Which orbitals give the best lower bound from a few operators: one C–N σ bond and one lone pair of cytosine with its N1–C2 bond stretched to 1.80 Å

Cytosine (C₄H₅N₃O, SMILES Nc1cc[nH]c(=O)n1, with its heavy atoms numbered from the left), with its N1–C2 bond stretched from 1.35 to 1.80 Å. We keep 4 electrons in 3 atom-centred combinations of RHF/6-31G orbitals, and freeze the other 54. They are 1 = sp(N1→C2), 2 = sp(C2→N1), 3 = p(N1).

Let a_p and b_p remove an up and a down electron from orbital p, and E_pq = a_p†a_q + b_p†b_q. Then H = Σ h_pq E_pq + ½ Σ (pq|rs) (E_pq E_rs − δ_qr E_ps) is defined by these rounded integrals, with h_pq = h_qp and (pq|rs) = (qp|rs) = (rs|pq). Any others are set to zero. That can drop small repulsion integrals, apart from their mean field, which we add to h. With that and the rounding, this H is only a model of the active space. Energies are in millihartree.
h11 = −2195, h22 = −1558, h33 = −1959, h12 = −254
(11|11) = 796, (11|22) = 418, (11|33) = 616, (22|22) = 739, (22|33) = 336, (33|33) = 624
(12|12) = 10, (13|13) = 52, (23|23) = 5
(11|12) = −7, (33|12) = −8
(13|23) = 4

E₀ is the lowest energy of this finite-basis H for 4 electrons with total spin 0. ⟨H⟩ is linear in the moments γ_pq = ⟨E_pq⟩ and Γ(pq|rs) = ⟨E_pq E_rs⟩ − δ_qr γ_ps, the spin-free one- and two-electron reduced density matrices (RDMs). As H is real, we can take the state to be real, with γ_pq = γ_qp and Γ(pq|rs) = Γ(rs|pq) = Γ(qp|sr). Minimizing ⟨H⟩ over all values of the moments that meet a chosen set of necessary conditions is a semidefinite program, and gives a lower bound (the variational 2-RDM method, or bootstrap).

Our operators are the excitations E_pq, the triplet excitations M_pq = √6 b_p†a_q, the singlet pairs S_pq = b_q a_p + b_p a_q, the triplet pairs T_pq = √6 a_q a_p, the hole pairs S† and T†, and c_p = √2 a_p and c†. The square roots only clear fractions. Averaging a state over all directions of its spin leaves γ and Γ unchanged, so we always do so, for trial states too. Then γ and Γ determine the averages of our operators' products. Normal ordering gives
⟨M_pq†M_rs⟩ = 3δ_pr γ_qs − Γ(qp|rs) − 2Γ(qs|rp)
⟨S_pq†S_rs⟩ = Γ(pr|qs) + Γ(ps|qr)
For holes, add 2δ_pq w_rs + 2δ_rs w_pq − δ_ps w_rq − δ_rq w_ps to each Γ(pq|rs), where w = δ − γ.

The N-representability conditions that we impose are:
- Sum rules, two for the number of electrons and one for the total spin: R = Σ γ_pp − 4, R_pq = Σ_r Γ(pq|rr) − 3γ_pq and V_pq = Σ_r Γ(pr|rq) are zero.
- Box bounds: 0 ≤ γ_pp ≤ 2, 0 ≤ Γ(pp|qq) ≤ 4, and any other γ is within ±1 and Γ within ±2.
- ⟨A†A⟩ ≥ 0 for each single operator A above.
- The square O†O has ⟨O†O⟩ ≥ 0 for every real combination O of the operators in a chosen basis, so that their moment matrix ⟨A†B⟩ is positive semidefinite. It has a block for each type of operator, and the constant 1 counts as type E. Complete blocks give the P (S, T), Q (S†, T†) and G (E, M) conditions. With only two holes, Q alone would already be exact.

This H is small enough to diagonalize, so we do that first. To make a trial state, we take the main kets of the exact lowest state, and optimize and round their amplitudes. This trial state, which we don't normalize, gives an upper bound. In its kets, pq creates the singlet pair a_p†b_q† + a_q†b_p†, and pp creates a_p†b_p†.
ψ = 50|12 33⟩ + 42|11 33⟩ + 32|22 33⟩ − 2|11 22⟩
Its energy is U ≈ −5184.647, and its correlation energy, counted from the determinant of its most occupied natural orbitals, is 27. The orbitals hold 1.10, 0.91 and 2.00 electrons, each rounded separately. By the gap we mean U minus the lower bound, and by a gain or loss a rise or fall of the lower bound. We also solve with complete blocks beforehand, and use that bound and E₀ to judge our progress and decide when to stop.

We start with an empty basis. The bound is then −5498.

A complete block is the same condition in any orbitals, but a few operators are not, and nor are the box bounds. We add up to 15 operators in these orbitals, and then start again in localized orbitals that span the same space. To set that budget, we made a first run in each set of orbitals, not shown here. Each could go past 15 operators while its gap was still large, but had to stop once it had 27 or more. They added 10 and 8 respectively. We took the smallest number, but at least 15. At each step we look for single operators or small groups that would rule out the current minimizer, and shortlist them, mainly by cheap estimates that use ψ. We try each candidate by solving again, and keep the one that raises the bound most per operator. Those that we show or work through are picked afterwards: the winner, and a sample that favours large gains and violations. Choices are made before rounding, and ties or very near ties are broken arbitrarily. Gains, losses and computed bounds follow from the rounded gaps, so a very small gain or loss shows as zero. Moments, matrix entries, weights and other diagnostics are each rounded from unrounded values, so they can disagree in the last digits, or show as zero when small. Numbers are computed in floating point unless they are called proved. Proved bounds are rounded outwards, and the windows between them come from the printed numbers, as do percentages. By the minimizer we mean the optimal moments, taken near their analytic centre if they aren't unique.

In tables, O combines the new operators, and perhaps some already in the basis, so that its square has a negative average at the minimizer.

Step 1. The gap is 313. We try 22 candidates, and show 8.
The off-diagonal moments that lower the minimizer's energy most, relative to ψ, are Γ(13|13) = −2 (−0.02 in ψ; coefficient 52 in ⟨H⟩, counting every term with this moment), γ12 = 1 (0.95 in ψ; coefficient −508 in ⟨H⟩), Γ(12|12) = −2 (0.34 in ψ; coefficient 10 in ⟨H⟩) and Γ(11|12) = 2 (0.54 in ψ; coefficient −14 in ⟨H⟩).
add | O | ⟨O†O⟩ | in ψ | gain
E13, E31 | E31 + 0.8 E13 | −2.6 | 0.55 | 81
M12, M21 | M12 − M21 | −12 | 4.2 | 20
M13, M23, M31 | M31 − 0.7 M13 − 0.7 M23 | −17 | 0.2 | 104
M13, M23, M32 | M32 − 0.7 M13 − 0.7 M23 | −17 | 0.2 | 26
M13, M31 | M31 − 0.8 M13 | −7.7 | 1.7 | 81
M21, M22 | M21 − 0.8 M22 | −7.7 | <0.01 | 15
S11†, S22†, S33† | S11† + S22† + S33† | −24 | 2.7 | 134
S11†, S33† | S11† + S33† | −8.0 | 0.46 | 104
We keep S11† and S33†.

The dual solution is a certificate: it writes ⟨H⟩ as the bound plus nonnegative terms, such as weighted squares. A term's slack is its value in ψ, so the slacks add up to the gap and show where the bound, or ψ, falls short. In a tight certificate, an operator's square can therefore have a large weight only if the operator nearly annihilates ψ. A certificate's split into squares isn't unique, so squares that we quote in different places can come from different splits.

Step 2. The gap is 209.4. We try 22 candidates, and show 9.
Terms with most slack, taking at most one from each block: the square of S22† with weight 60 has 55; 532(1 − γ12) has 27; 10(2 + Γ(12|12)) has 23.
Off the diagonal, the energy is lowered most by γ12 = 1 (0.95 in ψ; coefficient −508 in ⟨H⟩), Γ(12|12) = −2 (0.34 in ψ; coefficient 10 in ⟨H⟩) and Γ(11|12) = 2 (0.54 in ψ; coefficient −14 in ⟨H⟩).
add | O | ⟨O†O⟩ | in ψ | gain
E11, E12, E21, E22 | E11 − 0.9 E12 − 0.7 E21 − 0.4 E22 | −8.5 | 1.4 | 139.9
M11, M21 | M21 + 0.8 M11 | −7.7 | <0.01 | 24.0
M13, M23, M32 | M32 − 0.7 M13 − 0.7 M23 | −17 | 0.2 | 26.0
M13, M32 | M32 − 0.8 M13 | −7.7 | 1.9 | 16.0
M21, M22 | M21 − 0.8 M22 | −7.7 | <0.01 | 15.9
M23, M32 | M32 − 0.8 M23 | −7.7 | 2.0 | 10.0
S11, S22 | S11 + S22 | −8.0 | 2.8 | 20.0
S12† | S33† + 0.8 S12† | −5.1 | 0.91 | 29.7
S22† | S11† + S22† | −8.0 | 2.8 | 30.0
We keep E11, E12, E21 and E22. The operator E21 − 1.1 E22 takes an electron from the antibonding combination of sp(N1→C2) and sp(C2→N1), φ1 − 1.1φ2 (where φ_p is orbital p), which holds only 0.05 electrons. So its square averages to only 0.16 in ψ, against 1.7 for E21 alone. The new certificate has E21 in the square of E22 − 0.6 E21 − 0.28 E11 − 0.07 E12, with weight 120, and its cross terms with E21 supply −145 of the coefficient −508 of γ12 in ⟨H⟩.

Step 3. The gap is 69.5. We try 22 candidates, and show 12.
Slack in each block or other part of the certificate, leaving out any that rounds to zero: box bounds 36, E 34.
Terms with most slack: the square of E22 − 0.8 E11 − 0.4 E21 + 0.4 E12 with weight 133 has 24; 8.0(2 + Γ(13|23)) has 16.
(a) The minimizer has Γ(13|23) = −2 (0.03 in ψ; coefficient 8 in ⟨H⟩), γ11 = 1.11, γ22 = 0.89, γ33 = 2.00, Γ(11|22) = 0.78, Γ(12|21) = 0.78 and Γ(33|33) = 2.00. For O = S33† + 0.8 S12†,
⟨O†O⟩ = [4 − 4γ33 + 2Γ(33|33)] + 0.64[2 − γ11 − γ22 + Γ(11|22) + Γ(12|21)] + 3.2Γ(13|23) = 0.00 + 1.00 − 6.40 = −5.40, against 0.91 in ψ.
Adding S12† would constrain Γ(13|23), whose box-bound term has slack 16. It gains 39.5.
(b) The minimizer has Γ(23|23) = −2 (−0.02 in ψ; coefficient 5 in ⟨H⟩) and Γ(22|22) = 0.11. For O = S33† + 0.9 S22†,
⟨O†O⟩ = [4 − 4γ33 + 2Γ(33|33)] + 0.81[4 − 4γ22 + 2Γ(22|22)] + 3.6Γ(23|23) = 0.00 + 0.53 − 7.20 = −6.67, against 0.66 in ψ.
Adding S22† would constrain Γ(23|23), whose box-bound term has slack 10. It gains 10.6.
(c) The minimizer has Γ(12|22) = 0.32 (0.41 in ψ; coefficient 0 in ⟨H⟩) and γ12 = 0.93. For O = M21 − 0.7 M22,
⟨O†O⟩ = [3γ11 − 2Γ(11|22) − Γ(12|21)] + 0.49[3γ22 − 3Γ(22|22)] − 1.4[3γ12 − 3Γ(12|22)] = 0.99 + 1.15 − 2.56 = −0.42, against 0.038 in ψ.
Adding M21 and M22 gains 15.3.
Gains from other candidates: E13 and E32 → 14.4; E23, E31 and E32 → 23.1; E23 and E32 → 9.0; E33 → 16.4; M13, M23 and M32 → 33.7; M13 and M32 → 15.6; S12, S22 and S33 → 14.3; S22 and S33 → 7.6; S12† and S22† → 58.8.
We keep S12†, which puts a singlet pair into sp(N1→C2) and sp(C2→N1). The operator S12† + 1.1 S11† puts an electron into the bonding combination of sp(C2→N1) and sp(N1→C2), φ2 + 1.1φ1, which already holds 1.95 electrons. So its square averages to only 0.11 in ψ, against 1.3 for S12† alone. The new certificate has S12† in the square of S11† + 0.64 S12† + 0.04 S33†, with weight 89, and its cross terms with S12† supply −228 of the coefficient −508 of γ12 in ⟨H⟩.

Step 4. The gap is 30.0. We try 12 candidates.
Slack by part: box bounds 9.9, E 20.1.
Off the diagonal, the energy is lowered most by Γ(23|23) = −2 (−0.02 in ψ; coefficient 5 in ⟨H⟩), Γ(12|12) = −0.03 (0.34 in ψ; coefficient 10 in ⟨H⟩) and Γ(12|21) = 0.53 (0.64 in ψ; coefficient 10 in ⟨H⟩).
As a check, we then solve for each operator not yet in block E, with these gains: the constant → 3.0; E13 → 0.0; E23 → 0.0; E31 → 0.0; E32 → 0.0; E33 → 3.0.
And for each not yet in block S†: S13† → 0.0; S22† → 19.3; S23† → 0.0.
The best of these is also the best of our candidates. We keep S22†, which puts a singlet pair into sp(C2→N1). The operator S22† + 1.1 S12† puts an electron into the bonding combination of sp(C2→N1) and sp(N1→C2), φ2 + 1.1φ1, which already holds 1.95 electrons. So its square averages to only 0.087 in ψ, against 0.91 for S22† alone. The new certificate has S22† in the square of S11† + 0.97 S12† + 0.59 S22† + 0.08 S33†, with weight 27, and its cross terms with S22† supply all of the coefficient 5 of Γ(23|23) in ⟨H⟩.

If a square averages to −v at the minimizer, forcing it up to zero should raise the bound by about kv²/2, where k is its stiffness. A new operator often gains more than that, since it allows other squares too. One extra solve gives the stiffness of every square: 1/k = gᵀ(∇²Φ)⁻¹g, where g is the gradient of that average with respect to the independent moments, and Φ = −μ Σ log det is the interior-point solver's barrier, summed over the blocks and scalar inequalities, at the central path's point with μ = gap/200. These estimates can be a poor guide, so we leave them out at steps where box bounds account for much of the gap, and out of a step's table, or its set of worked examples, if that has an estimate far above the gap.

Step 5. The gap is 10.73. We try 14 candidates, and show 7.
Off the diagonal, the energy is lowered most by Γ(12|12) = 0.24 (0.34 in ψ; coefficient 10 in ⟨H⟩), Γ(13|32) = −1.02 (−0.95 in ψ; coefficient 8 in ⟨H⟩) and Γ(11|12) = 0.572 (0.539 in ψ; coefficient −14 in ⟨H⟩).
add | lowest eigenvector of the enlarged matrix | eigenvalue −v | eigenvector's square in ψ | k | kv²/2 | gain
1 | 0.6 E11 + 0.5 E22 − 0.3 E12 − 0.5 + … | −0.021 | 0.033 | 28000 | 6.2 | 4.68
E31, E32 | 0.7 E31 + 0.7 E32 | −0.073 | 0.0010 | 3000 | 8.0 | 10.14
E33 | 0.6 E11 + 0.6 E22 − 0.3 E12 − 0.3 E33 + … | −0.053 | 0.033 | 3700 | 5.2 | 4.68
M11, M21 | 0.8 M21 + 0.6 M11 | −0.12 | 0.003 | 1300 | 9.4 | 10.71
M12, M22, M33 | 0.7 M12 − 0.6 M33 + 0.4 M22 | −0.28 | 0.004 | 230 | 9.0 | 10.71
M31, M32 | 0.7 M31 − 0.7 M32 | −0.22 | 0.003 | 350 | 8.5 | 10.42
S13†, S23† | 0.7 S13† + 0.7 S23† | −0.15 | 0 | 800 | 9.0 | 10.71
We keep M11 and M21. The operator M11 + 0.9 M21 puts an electron into the bonding combination of sp(N1→C2) and sp(C2→N1), φ1 + 0.9φ2, which already holds 1.95 electrons. So its square averages to only 0.11 in ψ, against 1.9 for M11 alone. The new certificate has M11 in the square of M21 + 0.85 M11, with weight 109.

With 10 operators added, the bound is −5184.666 and the gap is 0.019. We stop here, because little is left to gain in this way.

For a proof in whole numbers, we take the conditions that we chose, and leave out operators or split blocks wherever that loses little. We then search for whole numbers near their sum-of-squares certificate for 40⟨H⟩, by lattice reduction and simulated annealing, having found nothing good enough for 10⟨H⟩ or 20⟨H⟩. Each Gram matrix Z below is given by its lower triangle. It is positive semidefinite, since in Gaussian elimination every pivot is positive, and so Σ Z_AB ⟨A†B⟩ ≥ 0.

M21: 4365
M11: 3692 3123
Pivots: 4365, 0.24

S11†: 8475
S33†: 520 8404
S12†: 5478 80 3566
S22†: 100 50 80 18
Pivots: 8475, 8372, 17, 0.50

Single squares, with |O|² = O†O: 1612|S23†|² + 11354|S13†|²
Sum rules: −26431 R + 11671 R11 − 640 R12 + 10213 R22 + 1615 R33 − 3332 V11 + 320 V12 + 4531 V22 − 5943 V33
Subtract the averages of all these from 40⟨H⟩. For example, these coefficients of 40⟨H⟩ split as follows:
γ12: −20320 = −22232 (S†) + 1920 (sum rules) − 8 (remainder)
Γ(11|12): −560 = −22152 (M) + 21912 (S†) − 320 (sum rules)
Γ(12|12): 400 = 400 (S†)
Γ(12|21): 400 = −4365 (M) + 3566 (S†) + 1199 (sum rules)
Γ(12|33): −640 = −640 (sum rules)
Γ(13|13): 2080 = 2080 (S†)
Γ(13|31): 2080 = 11354 (single squares) − 9275 (sum rules) + 1 (remainder)
Γ(13|32): 320 = 320 (sum rules)
Γ(23|32): 200 = 1612 (single squares) − 1412 (sum rules)
The remainder is −206376 − 8γ12 − 502γ33 + Γ(13|31), which by the box bounds is at least −207390.
So E₀ ≥ −207390/40. The computed bound was −5184.666, so this shorter proof gives up 0.084.

With the trial state, we have proved −5184.750 ≤ E₀ ≤ −5184.647, a window of 0.103, or 0.38% of ψ's correlation energy. Our earlier diagonalization gave E₀ ≈ −5184.666, so the lower bound is off by 0.084 and the upper by 0.019.

Now take localized orbitals. In terms of the first set of orbitals χ, they are:
1 = σ(N1–C2) ≈ 0.75χ1 + 0.66χ2
2 = p(N1) ≈ χ3
3 = σ*(N1–C2) ≈ 0.66χ1 − 0.75χ2
The integrals are rounded afresh, so E₀ may change a little:
h11 = −2165, h22 = −1959, h33 = −1587, h13 = −287
(11|11) = 601, (11|22) = 484, (11|33) = 581, (22|22) = 624, (22|33) = 468, (33|33) = 609
(12|12) = 35, (13|13) = 173, (23|23) = 22
(11|13) = 31, (22|13) = 140
(12|23) = 23

As before, we first diagonalize H, solve with complete blocks, and make a trial state:
ψ = 100|11 22⟩ − 15|22 33⟩ − 2|11 33⟩
Its energy is U ≈ −5183.296, and its correlation energy, counted from its first ket, is 26. The orbitals hold 1.96, 2.00 and 0.04 electrons.

With the same starting basis, the bound is −6361.

Step 1. The gap is 1178. We try 22 candidates, and show 10.
Terms with most slack: 175(2 + Γ(12|23)) has 351; 173(2 + Γ(13|13)) has 295; 89(2 + Γ(13|22)) has 177.
Off the diagonal, the energy is lowered most by Γ(13|22) = −2 (0.00 in ψ; coefficient 280 in ⟨H⟩), Γ(13|13) = −2 (−0.29 in ψ; coefficient 173 in ⟨H⟩) and Γ(12|23) = −2 (0.00 in ψ; coefficient 46 in ⟨H⟩).
add | O | ⟨O†O⟩ | in ψ | gain
E12, E32 | E12 + 0.6 E32 | −1.7 | 0.75 | 318
E21, E23 | E21 + E23 | −4.0 | <0.01 | 448
M12, M21 | M12 − M21 | −12 | 0.2 | 70
M12, M23 | M12 − M23 | −12 | 0.1 | 92
M13, M22 | M13 − M22 | −12 | 0.1 | 528
M13, M22, M33 | M13 − 0.7 M22 + 0.7 M33 | −17 | 0.1 | 650
M22, M31 | M22 − 0.6 M31 | −5.0 | 2.1 | 426
S11, S33 | S33 + 0.6 S11 | −3.4 | 0.79 | 311
S12, S23 | S23 + 0.8 S12 | −5.1 | 1.3 | 344
S13†, S22† | S13† + S22† | −8.0 | <0.01 | 92
We keep M13 and M22. Since M13 puts an electron into the nearly full σ(N1–C2), it nearly annihilates ψ, and its square averages to only 0.13 there. The new certificate has M13 in the square of M13 − 0.63 M22, with weight 71, and its cross terms with M13 supply 89 of the coefficient 280 of Γ(13|22) in ⟨H⟩.

Step 2. The gap is 650. We try 22 candidates, and show 11.
(a) The minimizer has Γ(13|13) = −2 (−0.29 in ψ; coefficient 173 in ⟨H⟩), γ11 = 2, γ33 = 0, Γ(11|33) = 0 and Γ(13|31) = 0. For O = M13 − 0.6 M31,
⟨O†O⟩ = [3γ33 − 2Γ(11|33) − Γ(13|31)] + 0.36[3γ11 − 2Γ(11|33) − Γ(13|31)] + 3.6Γ(13|13) = 0.00 + 2.16 − 7.20 = −5.04, against 1.2 in ψ.
Adding M31 would constrain Γ(13|13), whose box-bound term has slack 295. It gains 320.
(b) The minimizer has Γ(13|33) = 2 (0.00 in ψ; coefficient 0 in ⟨H⟩) and Γ(33|33) = 0. For O = M13 + M33,
⟨O†O⟩ = [3γ33 − 2Γ(11|33) − Γ(13|31)] + [3γ33 − 3Γ(33|33)] − 6Γ(13|33) = 0.00 + 0.00 − 12.00 = −12.00, against 0.1 in ψ.
Adding M33 would constrain Γ(13|33), whose box-bound term has slack 120. It gains 122.
(c) The minimizer has Γ(12|12) = −2 (0.01 in ψ; coefficient 35 in ⟨H⟩), Γ(23|23) = −2 (−0.04 in ψ; coefficient 22 in ⟨H⟩), γ22 = 2, Γ(11|11) = 2 and Γ(22|22) = 2. For O = S11† + S22† + 0.7 S33†,
⟨O†O⟩ = [4 − 4γ11 + 2Γ(11|11)] + [4 − 4γ22 + 2Γ(22|22)] + 0.49[4 − 4γ33 + 2Γ(33|33)] + 4Γ(12|12) + 2.8Γ(13|13) + 2.8Γ(23|23) = 0.00 + 0.00 + 1.96 − 8.00 − 5.60 − 5.60 = −17.24, against 1.1 in ψ.
Adding S11†, S22† and S33† would constrain Γ(13|13), Γ(12|12) and Γ(23|23), whose box-bound terms have slack 295 + 70 + 43 = 408. They gain 431.
Gains from other candidates: E13, E31 and E33 → 421; E13 and E33 → 122; M12 and M21 → 70; M12, M23 and M32 → 136; S11, S13 and S22 → 156; S11 and S33 → 302; S11† and S33† → 318; S13† and S22† → 92.
We keep M31, which moves an electron from σ(N1–C2) to σ*(N1–C2) and flips its spin. To see why M13 and M31 go together, note that M13|22 33⟩ = −M31|11 22⟩. These kets have amplitudes −15 and 100 in ψ, so they cancel in M13 − 0.15 M31. Its square averages to 0 in ψ, against 0.13 for M13 alone. The new certificate has M31 in the square of M13 − 0.27 M22 − 0.15 M31, with weight 192, and its cross terms with M31 supply all of the coefficient 173 of Γ(13|13) in ⟨H⟩.

Step 3. The gap is 330. We try 22 candidates, and show 10.
Terms with most slack: 60(2 − Γ(13|33)) has 120; 46(2 + Γ(12|32)) has 92.
(a) The minimizer has Γ(13|33) = 2 (0.00 in ψ; coefficient 0 in ⟨H⟩), Γ(11|33) = 0, Γ(13|31) = 0 and Γ(33|33) = 0.04. For O = S13 − S33,
⟨O†O⟩ = [Γ(11|33) + Γ(13|31)] + 2Γ(33|33) − 4Γ(13|33) = 0.00 + 0.08 − 8.00 = −7.92, against 0.09 in ψ.
Adding S13 and S33 would constrain Γ(13|33), whose box-bound term has slack 120. They gain 122.
(b) The minimizer has Γ(11|13) = −2 (0.00 in ψ; coefficient 62 in ⟨H⟩), γ11 = 1.96, γ13 = 0, γ33 = 0.04 and Γ(11|11) = 1.96. For O = M11 − M13,
⟨O†O⟩ = [3γ11 − 3Γ(11|11)] + [3γ33 − 2Γ(11|33) − Γ(13|31)] − 2[3γ13 − 3Γ(11|13)] = 0.00 + 0.12 − 12.00 = −11.88, against 0.1 in ψ.
Adding M11 would constrain Γ(11|13), whose box-bound term has slack 4. It gains 124.
(c) The minimizer has Γ(12|12) = −2 (0.01 in ψ; coefficient 35 in ⟨H⟩) and Γ(11|13) = −2 (0.00 in ψ; coefficient 62 in ⟨H⟩). For A = S11†, B = S13† and C = S22†,
⟨A†A⟩ = 4 − 4γ11 + 2Γ(11|11) = 0.09
⟨A†B⟩ = −2γ13 + 2Γ(11|13) = −4, ⟨B†B⟩ = 2 − γ11 − γ33 + Γ(11|33) + Γ(13|31) = 0
⟨A†C⟩ = 2Γ(12|12) = −4, ⟨B†C⟩ = 2Γ(12|32) = −4, ⟨C†C⟩ = 4 − 4γ22 + 2Γ(22|22) = 0
So O = A + B + C has ⟨O†O⟩ = −24, against 0.1 in ψ.
Adding S11†, S13† and S22† would constrain Γ(12|32), Γ(12|12) and Γ(11|13), whose box-bound terms have slack 92 + 70 + 4 = 166. They gain 284.
Gains from other candidates: E12, E21 and E32 → 155; E12 and E23 → 92; E13 and E33 → 118; E23 and E32 → 42; M33 → 124; S11† and S13† → 122; S11† and S22† → 70.
We keep M11, which flips the spin in σ(N1–C2).

Steps 4 and 5, showing only what we keep:
step | gap | add | O | ⟨O†O⟩ | in ψ | gain
4 | 205.8 | S11†, S13†, S22† | S22† + 0.7 S11† + 0.7 S13† | −11 | 0.1 | 162.0
5 | 43.8 | S33† | S22† + 0.6 S33† | −3.4 | 1.3 | 43.7

With 8 operators added, the bound is −5183.390 and the gap is 0.094. We stop here, because little is left to gain in this way.

For a proof in whole numbers, we take the conditions that we chose, and leave out operators or split blocks wherever that loses little. We then search for whole numbers near their sum-of-squares certificate for 20⟨H⟩, by lattice reduction and simulated annealing, having found nothing good enough for 10⟨H⟩. Each Gram matrix Z below is given by its lower triangle. It is positive semidefinite, since in Gaussian elimination every pivot is positive, and so Σ Z_AB ⟨A†B⟩ ≥ 0.

M22: 2100
M13: −1265 1628
M31: 185 −242 36
Pivots: 2100, 866, 0.02

S13†: 7384
S22†: 230 4337
S11†: 300 175 3320
S33†: −10 110 502 78
Pivots: 7384, 4330, 3301, 0.0008

Single squares, with |O|² = O†O: 3572|S12†|²
Sum rules: −12704 R + 2156 R11 + 3440 R13 + 3952 R22 + 5408 R33 − 2786 V11 − 3400 V13 − 86 V22 + 526 V33
Subtract the averages of all these from 20⟨H⟩. For example, these coefficients of 20⟨H⟩ split as follows:
γ13: −11480 = −1160 (S†) − 10320 (sum rules)
Γ(11|13): 1240 = 1200 (S†) + 40 (sum rules)
Γ(12|12): 700 = 700 (S†)
Γ(12|21): 700 = 3572 (single squares) − 2872 (sum rules)
Γ(12|23): 920 = 4320 (M) − 3400 (sum rules)
Γ(13|13): 3460 = 1452 (M) + 2008 (S†)
Γ(13|31): 3460 = −1664 (M) + 7384 (S†) − 2260 (sum rules)
Γ(23|23): 440 = 440 (S†)
Γ(23|32): 440 = 440 (sum rules)
Every moment cancels, and the remainder is −103668.
So E₀ ≥ −103668/20. The computed bound was −5183.390, so this shorter proof gives up 0.010.

With the trial state, we have proved −5183.400 ≤ E₀ ≤ −5183.296, a window of 0.104, or 0.40% of ψ's correlation energy. Our earlier diagonalization gave E₀ ≈ −5183.391, so the lower bound is off by 0.009 and the upper by 0.095.

Each set of orbitals has its own trial state, and complete blocks would leave them gaps of 0.019 and 0.094. So to compare them, we give how far each gap is above that:
operators added, at most | atom-centred orbitals | localized orbitals
0 | 313 | 1178
2 | 209.4 | 650
4 | 209.4 | 205.7
6 | 69.5 | 205.7
8 | 10.71 | 0.000
10 | 0.000 | 0.000
The search in localized orbitals stopped at 8 operators, so its column can't improve beyond that.